Ising model on the stretched diamond lattice: how to share the energy among clusters

The infinite stretched diamond lattice has sites (0,0,0), (1,1,1), repeated with periods (2,2,0), (2,−2,0) and (2,0,2), with metric R² = x² + y² + 3z². Each site has a spin σ = ±1, and H = Σ J σᵢσⱼ − Σ h σᵢ, counting each pair once, with couplings labelled by symmetry class.

class | R² | example | pairs per site
1 | 5 | (0,0,0) to (1,1,1) | 2
2 | 8 | (0,0,0) to (2,2,0) | 2

Bound the ground-state energy per site, E₀, for (J₁, J₂, h) = (4, 2, 3), (6, −1, 9) and (10, 7, 6).

With spatial averages M = ⟨σ⟩ and C = ⟨σᵢσⱼ⟩, the energy per site is E = 2J₁C₁ + 2J₂C₂ − hM. If a cluster's energy ε averages to E over its symmetry images, then E₀ ≥ min ε. Equal shares divide each coefficient by the number of such terms in the cluster. Optimized shares, from a linear program, move weight between terms that are congruent under the lattice's symmetries. Consistent marginals also allow differences of congruent products that are not in H, which average to zero too. Every bound is checked exactly on all states. The clusters need not be nested, and a site's letter also stands for its value.

sites | cluster | terms in M, C₁, C₂ | states up to symmetry
5 | a (0,0,0), b (2,2,0), c (1,1,1), d (2,0,2), e (0,2,2) | 5, 4, 2 | 12
6 | a (2,−2,0), b (0,0,0), c (4,0,0), d (2,2,0), e (3,−1,1), f (1,1,1) | 6, 4, 5 | 24
8 | a (1,−1,−1), b (3,1,−1), c (2,−2,0), d (0,0,0), e (4,0,0), f (2,2,0), g (3,−1,1), k (1,1,1) | 8, 8, 6 | 51
10 | a (2,0,−2), b (1,−1,−1), c (3,1,−1), d (2,−2,0), e (0,0,0), f (4,0,0), g (2,2,0), k (3,−1,1), l (1,1,1), m (2,0,2) | 10, 12, 6 | 186
12 | a (1,−1,−1), b (3,1,−1), c (2,−2,0), d (0,0,0), e (4,0,0), f (2,2,0), g (1,−3,1), k (−1,−1,1), l (3,−1,1), m (1,1,1), o (0,−2,2), p (2,0,2) | 12, 14, 10 | 1120

The 5-site cluster can be checked by hand. The table below lists its states up to symmetry, with their sums of the terms in M, C₁, C₂, and their energies.
For (4, 2, 3), equal shares for (M, C₁, C₂) are (−3/5, 2, 2), which gives ε₁ ≥ −29/5. Adding (1/10)(a + b + d + e) − (2/5)c, which averages to 0, gives ε₁′ ≥ −5.
For (6, −1, 9), equal shares are (−9/5, 3, −1), which gives ε₂ ≥ −97/5. Adding (27/40)(a + b + d + e) − (27/10)c, which averages to 0, gives ε₂′ ≥ −14.
For (10, 7, 6), equal shares are (−6/5, 5, 7), which gives ε₃ ≥ −76/5. Adding −(3/10)(a + b + d + e) + (6/5)c, which averages to 0, gives ε₃′ ≥ −14.

abcde | sums of its terms | 5ε₁ | ε₁′ | 5ε₂ | 4ε₂′ | 5ε₃ | ε₃′
+++++ | 5, 4, 2 | 45 | 9 | 5 | 4 | 140 | 28
++++− | 3, 2, 0 | 11 | 2 | 3 | −3 | 32 | 7
+++−− | 1, 0, 2 | 17 | 3 | −19 | −26 | 64 | 14
++−++ | 3, −4, 2 | −29 | −5 | −97 | −56 | −48 | −12
++−+− | 1, −2, 0 | −23 | −4 | −39 | −15 | −56 | −13
++−−− | −1, 0, 2 | 23 | 5 | −1 | 10 | 76 | 14
+−++− | 1, 0, −2 | −23 | −5 | 1 | −10 | −76 | −14
+−+−− | −1, −2, 0 | −17 | −4 | −21 | −33 | −44 | −7
+−−+− | −1, 0, −2 | −17 | −3 | 19 | 26 | −64 | −14
+−−−− | −3, 2, 0 | 29 | 6 | 57 | 51 | 68 | 13
−−+−− | −3, −4, 2 | −11 | −3 | −43 | −56 | −12 | 0
−−−−− | −5, 4, 2 | 75 | 15 | 95 | 76 | 200 | 40

For (4, 2, 3), take σ = −1 only where y ≡ 0 mod 3 (6-site cell). Its moments (M, C₁, C₂) are (1/3, −1/3, −1/3), so E₀ ≤ −5. The table gives a lowest state of each cluster under equal shares, and its lower bounds. Gaps, in brackets, are relative to the ordering energy (a uniformly random configuration’s energy minus this one’s), 5. Consistent marginals gain nothing over optimized shares on these clusters.

sites | lowest state | equal | optimized
5 | ++−++ | −29/5 (16%) | −5
6 | +−+−−+ | −44/5 (76%) | −5
8 | +−+−++−+ | −73/12 (22%) | −5
10 | ++−+−++−++ | −26/5 (4.0%) | −5
12 | +−−−++++−−−+ | −228/35 (30%) | −5

So E₀ = −5. On 5 sites equal shares pick ++−++, which, averaged over the cluster's symmetries, gives ⟨c⟩ = −1 but ⟨a⟩ = 1, although these are congruent.

For (6, −1, 9), take σ = −1 only where x ≡ 1 mod 2 (2-site cell). Its moments are (0, −1, 1), so E₀ ≤ −14. Gaps, in brackets, are relative to the ordering energy, 14. Consistent marginals gain nothing over optimized shares on these clusters. An entry “same” repeats the bound to its left.

sites | lowest state | equal | optimized
5 | ++−++ | −97/5 (39%) | −14
6 | ++++−− | −17 (21%) | −14
8 | ++−−−−++ | −14 | same
10 | +−−++++−−+ | −79/5 (13%) | −14
12 | ++−−−−++++−− | −14 | same

So E₀ = −14.

For (10, 7, 6), take σ = −1 only where y ≡ 0, 1 mod 4 (4-site cell). Its moments are (0, 0, −1), so E₀ ≤ −14. Gaps, in brackets, are relative to the ordering energy, 14. Consistent marginals gain nothing over optimized shares on these clusters.

sites | lowest state | equal | optimized
5 | +−++− | −76/5 (8.6%) | −14
6 | +−+−−+ | −114/5 (63%) | −14
8 | +−+−++−+ | −97/6 (15%) | −14
10 | ++−+−−++−+ | −76/5 (8.6%) | −14
12 | +−−−++++−−−+ | −598/35 (22%) | −14

So E₀ = −14.

The linear programs for the two largest clusters took 0.08 s on 10 sites and 1 s on 12 sites.